Weighted clusters for the spin-1 Heisenberg model with single-ion anisotropy on the frustrated bilayer honeycomb lattice, J = (1, 1, 1), Δ = 1, D = 0.5

Spins 1 sit on the infinite frustrated bilayer honeycomb lattice. Its 2D cell has four sites (A1 to A4), and A4(−1,0) is A4 shifted by (−1,0) cells. Each cell's 14 bonds form three symmetry classes:
class 1, J₁ = 1: A1–A4, A1–A4(−1,0), A1–A4(0,−1), A2–A3, A2–A3(1,0), A2–A3(0,1) (in a layer, making separate nets)
class 2, J₂ = 1: A1–A3, A2–A4 (rungs, making dimers)
class 3, J₃ = 1: A1–A2, A1–A2(−1,0), A1–A2(0,−1), A3–A4, A3–A4(−1,0), A3–A4(0,−1) (diagonals between the layers, making separate nets)
H = Σ J (SˣᵢSˣⱼ + SʸᵢSʸⱼ + Δ SᶻᵢSᶻⱼ) + D Σ (Sᶻᵢ)² counts each bond once, with Δ = 1, D = 0.5 and ħ = 1. Bound the ground-state energy per site, e.

Bounds are rounded outwards (lower ones down, upper ones up). Gaps and percentages come from the printed numbers.

Let t₁, t₂, t₃ be the means of ⟨SˣSˣ + SʸSʸ⟩ over each class, z₁, z₂, z₃ those of ⟨SᶻSᶻ⟩ over each class and q that of ⟨(Sᶻ)²⟩ over the sites. Then e = 1.5 t₁ + 0.5 t₂ + 1.5 t₃ + 1.5 z₁ + 0.5 z₂ + 1.5 z₃ + 0.5 q. One bond splits by its total Sᶻ, with levels −2, 1, −1, −1, 1, 1. (Sᶻ)² is 0 or 1. Term by term, e ≥ −(7/2) × 2 = −7.0000.

Any state bounds e from above. These repeat a unit along the given cell vectors, perhaps with commuting or disjoint gates on top, so that interval arithmetic can evaluate them on the infinite lattice.
optimized unit | repeated by | e ≤
four unentangled spins | (1,0) (0,1) | −2.2562
two 10-site clusters | (2,−3) (1,1) | −2.4026
two 10-site clusters joined by five 3-site and one 2-site gate | (2,−3) (1,1) | −2.4640

For Anderson's cluster bound, spread one cell's total couplings, 6 for t₁, 2 for t₂, 6 for t₃, 6 for z₁, 2 for z₂, 6 for z₃ and 2 for q, over the matching terms in a cluster, to make an operator W. Averaged over its symmetry copies, ⟨W⟩ = 4e in the ground state, so e ≥ λ/4 for its lowest eigenvalue λ. The weights can be tuned, and other terms added with weights that cancel over equivalent places, since neither changes that average. These are five of 21 clusters tried with tuned weights, each the best trade-off of bound and simplicity in its size range, except IV, picked as a weaker contrast:
I, a tetrahedron: A1, A2, A3, A4
II, A1 with four of its seven neighbours: A1, A3, A4, A4(−1,0), A4(0,−1)
III, A1 with six of its seven neighbours: A1, A4, A4(−1,0), A4(0,−1), A2, A2(−1,0), A2(0,−1)
IV, a triangle with two of its nine neighbours and two further sites: A1, A2, A3, A4(−1,0), A4(0,−1), A1(1,−1), A1(−1,1)
V, a class-2 bond with its six neighbours: A1, A3, A2, A4, A2(−1,0), A2(0,−1), A4(−1,0), A4(0,−1)

The table has certified lower bounds on e, with the number of free weights in brackets. The gap is from a row's best bound to the best trial state's energy, relative to 2.7973, that state's depth below the infinite-temperature energy 1/3.
cluster | sites | bonds by class | equal weights | tuned weights | added pair terms | added three-site terms | gap | seconds
I | 4 | 2+2+2 | −3.6769 | none free | none free | none free | 43% | 0.2
II | 5 | 3+1+3 | −3.2340 | −3.2020 (2) | none free | none free | 26% | 0.3
III | 7 | 3+3+3 | −2.7773 | −2.7373 (2) | −2.7373 (5) | −2.7373 (20) | 9.8% | 0.5
IV | 7 | 5+1+3 | −3.2306 | −3.1066 (10) | −3.0390 (19) | −3.0380 (61) | 21% | 2
V | 8 | 6+4+6 | −2.7634 | −2.7112 (3) | −2.7111 (4) | not run | 8.8% | 1
On V, tuned weights close 17% of the gap from −2.7634 and added pair terms 0.033%.

Number the sites of V from 1 to 8. Each row's terms share its weight evenly.
for | terms | equal weight | mean in a ground state of that W | tuned weight
t₁ | 1–4, 1–7, 1–8, 2–3, 2–5, 2–6 | 6 | −1.060 | 6
t₂ | 1–2 | 0.5 | 0.916 | 2
t₂ | 3–4, 5–7, 6–8 | 1.5 | 1.025 | 0
t₃ | 1–3, 1–5, 1–6, 2–4, 2–7, 2–8 | 6 | −1.060 | 6
z₁ | 1–4, 1–7, 1–8, 2–3, 2–5, 2–6 | 6 | −0.103 | 6
z₂ | 1–2 | 0.5 | 0.084 | 3.3
z₂ | 3–4, 5–7, 6–8 | 1.5 | −0.036 | −1.3
z₃ | 1–3, 1–5, 1–6, 2–4, 2–7, 2–8 | 6 | −0.103 | 6
q | 1, 2 | 0.5 | 0.533 | 2.1
q | 3, 4, 5, 6, 7, 8 | 1.5 | 0.429 | −0.1
Equal weights let z₂ be −0.036 on 3–4 but 0.084 on the equivalent 1–2. Tuning gives these two terms the weights −0.43 and 3.3, and both means become 0.064 in a mixture of the tuned W's lowest states. For total Sᶻ = 0, 1, 2, 3, 4, W's lowest levels are −10.8449, −10.8451, −10.8428, −10.8262, −10.7641, and no other sector goes below the least of them. With these rounded weights, interval Cholesky factorization proves W ≥ −10.8452, so e ≥ −2.7113. The table's −2.7112 comes from a separate certificate, with the weights tuned to seven decimals.

The best lower bound is the table's entry for V with added pair terms, whose certificate isn't printed. So −2.7111 ≤ e ≤ −2.4640, which is 0.2078 to 0.4549 below the unentangled state's −2.2562.
uncertified mean | optimum of cluster V | best trial state | difference × coefficient in e
t₁ | −1.0219 | −0.9971 | 0.0372
t₂ | 0.9357 | 0.9498 | 0.0071
t₃ | −1.0219 | −0.9982 | 0.0356
z₁ | −0.1330 | −0.0699 | 0.0947
z₂ | 0.0622 | 0.0350 | −0.0136
z₃ | −0.1330 | −0.0709 | 0.0932
q | 0.5094 | 0.4955 | −0.0070
The last column adds up to 0.2472, which differs from cluster V's gap of 0.2471 owing to rounding.

Retuning cluster III, without added terms, at other values of D gives these bounds, beside some of its uncertified means:
D | e ≥ | q
−0.1 | −3.0699 | 0.73
0.1 | −2.9378 | 0.57
0.3 | −2.8358 | 0.50
0.7 | −2.6408 | 0.48
0.9 | −2.5465 | 0.47
1.3 | −2.3639 | 0.45
Used as a trial state at another D, the original ground state has energy e + (q)(D − 0.5), which can't be below that row's bound. Since e ≤ −2.4640, D = 1.3 gives q ≥ (−2.3639 + 2.4640)/0.8 ≥ 0.125.